Relaxation rate of a facilitated spin chain with additive rates

In equilibrium the sites of an infinite chain independently hold 0 or 1, with probabilities 1/2 and 1/2. Site i is redrawn at a rate equal to the number of the sets {i + 1}, {i + 2} and {i − 1, i + 3} that hold only 1's. Bound the generator's gap Δ.

All bounds are rounded outwards (lower ones down, upper ones up). The percentage width comes from the printed bounds.

Minus the generator is H = Σhᵢ, where hᵢ = g(1 − average over site i), and the rate g depends on the context, which is written with a dot for that site. A site with 111 on its right is always mobile, so that string can spread to free any site, and only constants are invariant.

On 2 free sites (in parentheses) between fixed ones, the slowest blocks of H are
0(00,01,10,11)010: [[1,−1,0,0], [−1,2,0,−1], [0,0,1,−1], [0,−1,−1,2]]/2, characteristic polynomial x(x − 1)(2x² − 4x + 1), eigenvalues 0, (2 − √2)/2, 1, (2 + √2)/2
0(00,01,10,11)011: [[1,−1,0,0], [−1,2,0,−1], [0,0,2,−2], [0,−1,−2,3]]/2, characteristic polynomial x(4x³ − 16x² + 17x − 4), eigenvalues 0, 0.329, 1.26, 2.41
0(00,01,10,11)100 (and 2 more with this spectrum): [[2,−1,−1,0], [−1,3,0,−2], [−1,0,2,−1], [0,−2,−1,3]]/2, characteristic polynomial x(x − 1)(2x² − 8x + 7), eigenvalues 0, 1, (4 − √2)/2, (4 + √2)/2
0(01,11)000 (and 1 more with this spectrum): [[1,−1], [−1,1]]/2, eigenvalues 0, 1
0(01,10,11)001 (and 1 more with this spectrum): [[1,0,−1], [0,1,−1], [−1,−1,2]]/2, eigenvalues 0, 1/2, 3/2

On 3 free sites, the slowest blocks of H are
0(000,001,010,011,100,101,110,111)010 (and 1 more with this spectrum): [[1,−1,0,0,0,0,0,0], [−1,3,0,−1,0,−1,0,0], [0,0,2,−1,0,0,−1,0], [0,−1,−1,4,0,0,0,−2], [0,0,0,0,2,−1,−1,0], [0,−1,0,0,−1,4,0,−2], [0,0,−1,0,−1,0,3,−1], [0,0,0,−2,0,−2,−1,5]]/2, characteristic polynomial x(x − 1)(x − 2)(4x² − 12x + 7)(4x³ − 24x² + 35x − 9), eigenvalues 0, 0.326, (3 − √2)/2, 1, 1.77, …
0(000,001,010,011,100,101,110,111)011 (and 1 more with this spectrum): [[1,−1,0,0,0,0,0,0], [−1,3,0,−1,0,−1,0,0], [0,0,3,−2,0,0,−1,0], [0,−1,−2,5,0,0,0,−2], [0,0,0,0,2,−1,−1,0], [0,−1,0,0,−1,4,0,−2], [0,0,−1,0,−1,0,4,−2], [0,0,0,−2,0,−2,−2,6]]/2, characteristic polynomial x(64x⁷ − 896x⁶ + 4992x⁵ − 14320x⁴ + 22680x³ − 19568x² + 8319x − 1288), eigenvalues 0, 0.340, 0.826, 1.34, 1.81, …

Upper bounds. A test function Σₓe^(ikx)uₓ gives Δ ≤ f/S, its Dirichlet form over its variance, per site. Below, [w] is 1 where the string w occurs and 0 elsewhere. For u = [000000] at k = 0, f sums probability × rate × |change|² over one direction of each move that contributes: 00000(1→0)01 1/256 × 1/2 × 4; 00000(1→0)10 1/256 × 1/2 × 1; 00000(1→0)11 1/256 × 1 × 1; 10000(1→0)01 1/256 × 1/2 × 1. S is the Fourier sum of the covariances at all distances. The best few distinct bounds from each length of string, with k the best multiple of π/2 or π/3 for each u:
u | mean | covariance at distance 0, 1, … | k | S | f | Δ ≤
[0] | 1/2 | 1/4 | 0 | 1/4 | 5/16 | 5/4
[00] | 1/4 | 3/16, 1/16 | 0 | 5/16 | 9/32 | 9/10
[10] | 1/4 | 3/16, −1/16 | π | 5/16 | 13/32 | 13/10
[000] | 1/8 | 7/64, 3/64, 1/64 | 0 | 15/64 | 9/64 | 3/5
[100] | 1/8 | 7/64, −1/64, −1/64 | π/2 | 9/64 | 9/64 | 1
[0000] | 1/16 | 15/256, 7/256, 3/256, 1/256 | 0 | 37/256 | 1/16 | 16/37
[00000] | 1/32 | 31/1024, 15/1024, 7/1024, 3/1024, … | 0 | 83/1024 | 1/32 | 32/83
[000000] | 1/64 | 63/4096, 31/4096, 15/4096, 7/4096, … | 0 | 177/4096 | 1/64 | 64/177
Optimizing u on 2, 3, 7, 9 sites (2, 4, 64, 256 parameters, 0.4 s) gives Δ ≤ 0.899, 0.593, 0.286, 0.251 at k = 0.

Lower bounds. Let εₘ be the least nonzero level of m consecutive terms with the worst fixed boundary. Terms more than 3 apart commute, so their products are ≥ 0, and ‖h‖ ≤ 3. Squaring the block and adding its translates, as Knabe did, then gives Δ ≥ (mεₘ − 3² × 3)/(m − 3), which no length below makes positive. More flexibly, a semidefinite program makes Σᵢⱼhᵢhⱼ/(m − |i − j|) − γΣhᵢ/m + Y⊗1 − 1⊗Y ≥ 0 on the block, where Y acts on the excited states of m − 1 terms, within each class of strings that they connect. Over all translates Y cancels and only distant products are missing, so H² ≥ γH and Δ ≥ γ.
m | largest matrix | εₘ ≥ | that boundary | unknowns in Y | γ | seconds
4 | 16 | 0.2520 | 0…010 | 380 | 0.0346 | 0.1
5 | 32 | 0.2453 | 0…010 | 1644 | 0.140 | 1
6 | 64 | 0.2297 | 0…010 | 6828 | 0.157 | 40
7 | 128 | 0.2205 | 0…010 | – | not run | 0.1
8 | 256 | 0.2125 | 0…010 | – | not run | 0.4

What mattered at m = 5. Each version of that inequality is limited by a worst block state (uncertified), whose products at distance 0, 1, … add up to about the best γ, in units of its energy. With Y = 0 it has 3, 19, 10, 9, 59% of its energy on successive terms, whereas Y forces equal shares.
version | % of its energy in the leading contexts | products by distance | γ
Y = 0 | 0·010: 66, 1·001: 17, 0·101: 9, 1·010: 3, the rest: 5 | 1.042, −0.124, −0.293, −1.011, 0.021 | none
no products beyond distance 3 | 0·011: 29, 0·010: 28, 0·101: 14, 0·111: 13, the rest: 16 | 1.2315, −0.2249, −0.9764, 0.0264 | 0.0566
full | 0·011: 30, 0·010: 29, 0·111: 13, 0·101: 13, the rest: 15 | 1.228, −0.212, −0.936, 0.018, 0.043 | 0.140

So 0.157 ≤ Δ ≤ 0.251, a width of 37% of the upper bound.